Lower bounds from powers of H: 3 electrons in 6 orbitals of TiOH

TiOH. It lies in the xy plane. We keep 3 electrons in 6 localized ROHF/def2-SVP orbitals of the doublet, and freeze the other 28. Filled in the mean field: 1 = p(O). Half filled: 2 = s(Ti). Empty: 3 = dxy(Ti), 4 = d(Ti), 5 = outer hybrid(Ti) + p(O), 6 = outer π(Ti–O). Outer orbitals lie beyond the valence shells.
H = Σ h_pq E_pq + ½ Σ (pq|rs) (E_pq E_rs − δ_qr E_ps), where E_pq = a†_p↑ a_q↑ + a†_p↓ a_q↓. It is defined by these rounded integrals, in millihartree, with h_pq = h_qp and (pq|rs) = (qp|rs) = (rs|pq). Any others are small, and are set to zero.
h11 = −1383, h22 = −581, h33 = −655, h44 = −639, h55 = −141, h66 = 624, h12 = 13, h13 = −50, h14 = −47, h15 = 185, h16 = −22, h23 = −1, h24 = −16, h25 = −34, h26 = −22, h35 = 45, h36 = 74, h46 = −2, h56 = −39
(11|11) = 714, (11|22) = 183, (11|33) = 314, (11|44) = 332, (11|55) = 608, (11|66) = 595, (22|22) = 259, (22|33) = 297, (22|44) = 297, (22|55) = 184, (22|66) = 189, (33|33) = 633, (33|44) = 597, (33|55) = 300, (33|66) = 305, (44|44) = 630, (44|55) = 311, (44|66) = 317, (55|55) = 551, (55|66) = 504, (66|66) = 537
(13|13) = 19, (14|14) = 25, (15|15) = 143, (16|16) = 98, (23|23) = 8, (24|24) = 13, (25|25) = 6, (26|26) = 7, (34|34) = 17, (35|35) = 20, (36|36) = 11, (45|45) = 13, (46|46) = 7, (56|56) = 34
(11|12) = −17, (11|13) = 63, (11|14) = 65, (11|15) = −183, (11|16) = 8, (11|24) = 6, (11|25) = 20, (11|26) = 10, (11|34) = 9, (11|35) = −64, (11|36) = −25, (11|45) = −53, (11|46) = −12, (11|56) = −44, (22|12) = 4, (22|13) = −13, (22|14) = −19, (22|16) = 14, (22|25) = 3, (22|26) = −3, (22|35) = 15, (22|36) = 14, (22|46) = 6, (22|56) = 17, (33|13) = −36, (33|14) = −51, (33|15) = −15, (33|16) = 36, (33|23) = 4, (33|24) = 29, (33|25) = 16, (33|26) = 3, (33|34) = −4, (33|35) = 38, (33|36) = 32, (33|45) = −8, (33|56) = 28, (44|12) = −3, (44|13) = −29, (44|14) = −51, (44|15) = −27, (44|16) = 40, (44|23) = 4, (44|24) = 29, (44|25) = 16, (44|34) = −3, (44|35) = 32, (44|36) = 31, (44|45) = −11, (44|56) = 20, (55|12) = −13, (55|13) = 49, (55|14) = 52, (55|15) = −151, (55|16) = 7, (55|24) = 7, (55|25) = 19, (55|26) = 12, (55|34) = 7, (55|35) = −54, (55|36) = −19, (55|45) = −43, (55|46) = −10, (55|56) = −39, (66|12) = −13, (66|13) = 43, (66|14) = 48, (66|15) = −114, (66|16) = 8, (66|24) = 7, (66|25) = 18, (66|26) = 11, (66|34) = 6, (66|35) = −43, (66|36) = −21, (66|45) = −38, (66|46) = −10, (66|56) = −35
(12|13) = −3, (12|14) = −3, (12|15) = 7, (12|45) = 3, (12|56) = 5, (13|14) = 17, (13|15) = −37, (13|16) = −11, (13|24) = −4, (13|35) = −12, (13|36) = −5, (13|45) = −7, (13|46) = −3, (13|56) = −13, (14|15) = −32, (14|24) = −5, (14|35) = −16, (14|36) = −8, (14|45) = −10, (14|56) = −16, (15|16) = −11, (15|24) = 4, (15|25) = −4, (15|34) = −3, (15|35) = 30, (15|45) = 30, (15|56) = 15, (16|25) = 9, (16|35) = −7, (16|36) = 9, (16|45) = −16, (16|46) = 17, (16|56) = 4, (23|25) = 3, (23|26) = 3, (24|25) = 3, (24|26) = 3, (24|56) = 3, (25|26) = 5, (25|35) = −3, (25|45) = −3, (25|56) = 3, (26|35) = −3, (26|36) = −3, (35|36) = 10, (35|45) = 9, (35|56) = 5, (45|56) = 5

The aim is a narrow window on the lowest doublet level, with trial states made by a few products of H with a vector. The exact low levels and their states were computed first, by diagonalization. No proof relies on them, but they were used to pose the problem, and help to choose where to start, which bounds to try or keep and when to stop. A ket such as |udu000⟩ is the normalized, spin-adapted configuration with those occupations n1, n2, …, where u and d are single electrons that raise and lower the running spin by ½ (Condon–Shortley phases, creators in orbital order). Numbers are shown rounded, so 0.00 need not be exactly zero, and bounds are rounded outwards. Any number whose inputs aren't all shown comes from unrounded values, and a list of the lowest or largest may stop within a tie.

Setting up
E₁ ≤ E₂ ≤ … are the levels of H on the 70 doublet configurations of 3 electrons.
Measure energies from ⟨2u0000|H|2u0000⟩ = 2h11 + h22 + (11|11) + 2(11|22) = −2·1383 − 581 + 714 + 2·183 = −2267. The mean field of |2u0000⟩, F_pq = h_pq + Σ_r n_r [(pq|rr) − ½(pr|rq)], has F11 = −486, F22 = −85.5, F33 = 247, F44 = 290.5, F55 = 1113, F66 = 1901.5, F35 = −32.5, F36 = 47.5, F45 = −75.5, F46 = −21.5 and F56 = −101.5, with the rest at most 3.5 in size.
The lowest diagonal energies:
  |2u0000⟩ at 0
  ⟨20u000|H|20u000⟩ = F33 − F22 + ½(22|22) − (22|33) + ½(23|23) = 247 + 85.5 + ½·259 − 297 + ½·8 = 169 (s(Ti) → dxy(Ti))
  ⟨200u00|H|200u00⟩ = F44 − F22 + ½(22|22) − (22|44) + ½(24|24) = 290.5 + 85.5 + ½·259 − 297 + ½·13 = 215 (s(Ti) → d(Ti))
  ⟨u20000|H|u20000⟩ = F22 − F11 + ½(22|22) − (11|22) = −85.5 + 486 + ½·259 − 183 = 347 (p(O) → s(Ti))
  |udu000⟩ at 428.5

A lower bound on E₂
Bounds on E₂, E₃, E₄ and E₅ were sought with four model spaces from a greedy search, and the one below was picked for a wide gap, favouring fewer states to follow. Gershgorin's theorem, with positive weights w, comes from a square (w_g c_f ± w_f c_g)² in the amplitudes of each two coupled configurations. Outside a chosen model space, it puts H above the diagonal matrix G_f = H_ff − R_f/w_f, with R_f = Σ |H_fg| w_g over the others outside. If the model space has m configurations, then by min-max level m + 1 is at least the lowest row G_f.
Take |2u0000⟩ as the model space. Equal weights give:
  |20u000⟩: 169 − (143 to |00u020⟩ + 98 to |00u002⟩ + 46 to |2000u0⟩ + 485.1 to 30 others) = −603.1
  |200u00⟩: 215 − (143 to |000u20⟩ + 98 to |000u02⟩ + 74 to |2000u0⟩ + 490 to 34 others) = −590
The other 67 rows are at least −430. So E₂ ≥ −604. No weights can lift every row above a configuration's second-order energy, the lowest root of t = H_ff − Σ H_fg²/(H_gg − t), since each neighbour g needs w_g ≥ |H_fg| w_f/(H_gg − t). The lowest root, for |20u000⟩, is t = 169 − 143²/(2461 − t) − 98²/(3996 − t) − 40²/(835 − t) − … = 146. The true limit for weights is 129 (computed), the lowest level outside the model space if every coupling is made negative. To reach a target t, start at w = 1 and keep raising each weight to the first whole number above R_f/(H_ff − t).
Take the target t = 120, which bisection finds to be the highest multiple of 10 that weights of up to 99 reach. 11 rows fall short, the worst needing 772/49 = 16 for |20u000⟩, 805/95 = 8.5 for |200u00⟩ and 855/308.5 = 2.8 for |udu000⟩. The weights settle at 85 for |20u000⟩; 37 for |200u00⟩; 11 for |u0ud00⟩; 10 for |udu000⟩, |u0du00⟩ and |2000u0⟩; 9 for |uud000⟩; 2 to 8 for 41 more; 1 elsewhere. For example:
  |20u000⟩: 169 − (143·7 to |00u020⟩ + 46·10 to |2000u0⟩ + 2679 to 31 others)/85 = 120
  |200u00⟩: 215 − (74·10 to |2000u0⟩ + 143·4 to |000u20⟩ + 2157 to 35 others)/37 = 121
So E₂ ≥ 120.

A trial state for E₁
A trial state ψ has a mean μ, which is an upper bound, a residual r = (H − μ)ψ and a variance σ² = |r|²/|ψ|². Start from ψ = |2u0000⟩, with μ = 0. Its couplings include:
  ⟨0uu0d0|H|2u0000⟩ = √(3/2) (13|15) = −√(3/2)·37 = −45.3
  ⟨0u0ud0|H|2u0000⟩ = √(3/2) (14|15) = −√(3/2)·32 = −39.2
  ⟨0u0020|H|2u0000⟩ = (15|15) = 143
  ⟨0u0002|H|2u0000⟩ = (16|16) = 98 (p(O)² → outer π(Ti–O)²)
So σ² = 143² + 98² + 45² + 39² + … = 37200. If the first level is E and the second is at least β > μ, then ⟨(H − E)(H − β)⟩ ≥ 0 gives Temple's bound E ≥ μ − σ²/(β − μ), whose last term is the loss. With β = 120, E₁ ≥ 0.0 − 37240/120 = −311.

Lanczos's recursion
From v₁ = |2u0000⟩, the rule H v_k = b_(k−1) v_(k−1) + a_k v_k + b_k v_(k+1) builds orthonormal vectors in which H is a chain. The lowest state of its first k sites is a trial state, whose σ is b_k times its last amplitude. But H ≥ β on everything orthogonal to v₁, so the pivots d₂ = a₂ − β and d_(k+1) = a_(k+1) − β − b_k²/d_k can't be negative. Ending the chain with one more site, at the least energy β + b_k²/d_k that this allows, therefore gives a lower bound too (the Gauss–Radau rule). With b₁ = 193 and a second site at β, E₁ ≥ 60 − √(60² + 192.98²) = −142.1. The diagonal alone suggests a₂ ≈ 0.55·2317 + 0.26·3842 + 0.06·1676 + … = 2602, with a spread of 777.
For k = 2, a = 2661 and b = 802. The last amplitude is 0.0719, and Temple's bound has μ = −13.9, σ² = 3330, E₁ ≥ −38.8. As d = 2661.26 − 120 = 2541, the last site is at 373, and E₁ ≥ −33.5.
For k = 3, a = 3078 and b = 698. The last amplitude is 0.0202, and Temple's bound has μ = −15.085, σ² = 199, E₁ ≥ −16.56. As d = 3078.3 − 120 − 801.5²/2541 = 2705.5, the last site is at 300, and E₁ ≥ −16.45.
For k = 4, a = 1649 and b = 704.3. The last amplitude is 0.00943, and Temple's bound has μ = −15.218, σ² = 44.1, E₁ ≥ −15.545. As d = 1649 − 120 − 698²/2706 = 1349, the last site is at 487.7, and E₁ ≥ −15.477.
For k = 5, a = 1164 and b = 774.2. The last amplitude is 0.007842, and Temple's bound has μ = −15.2705, σ² = 36.86, E₁ ≥ −15.543. As d = 1163.9 − 120 − 704.3²/1349 = 676.2, the last site is at 1006, and E₁ ≥ −15.388.
The highest and second lowest diagonal energies lie 4900 and 184 above μ, a ratio of κ = 27. That suggests that each step multiplies the window by about (√κ − 1)²/(√κ + 1)² = 0.46, and before rounding the factors were 0.070, 0.19 and 0.45.

Davidson's method
Start again from |2u0000⟩, but make each new vector the residual divided by Δ = H_ff − μ on all the other configurations, and take the lowest state in their span. There is no chain now, so use Temple's bound:
  two vectors: μ = −15.1099, σ² = 212, E₁ ≥ −16.68
  three vectors: μ = −15.283, σ² = 21.13, E₁ ≥ −15.440
  four vectors: μ = −15.29728, σ² = 0.900, E₁ ≥ −15.3040

Result
So E₁ lies in [−15.304, −15.2972], a window of 0.0068. Diagonalization gives E₁ = −15.29772 and E₂ = 147 (computed).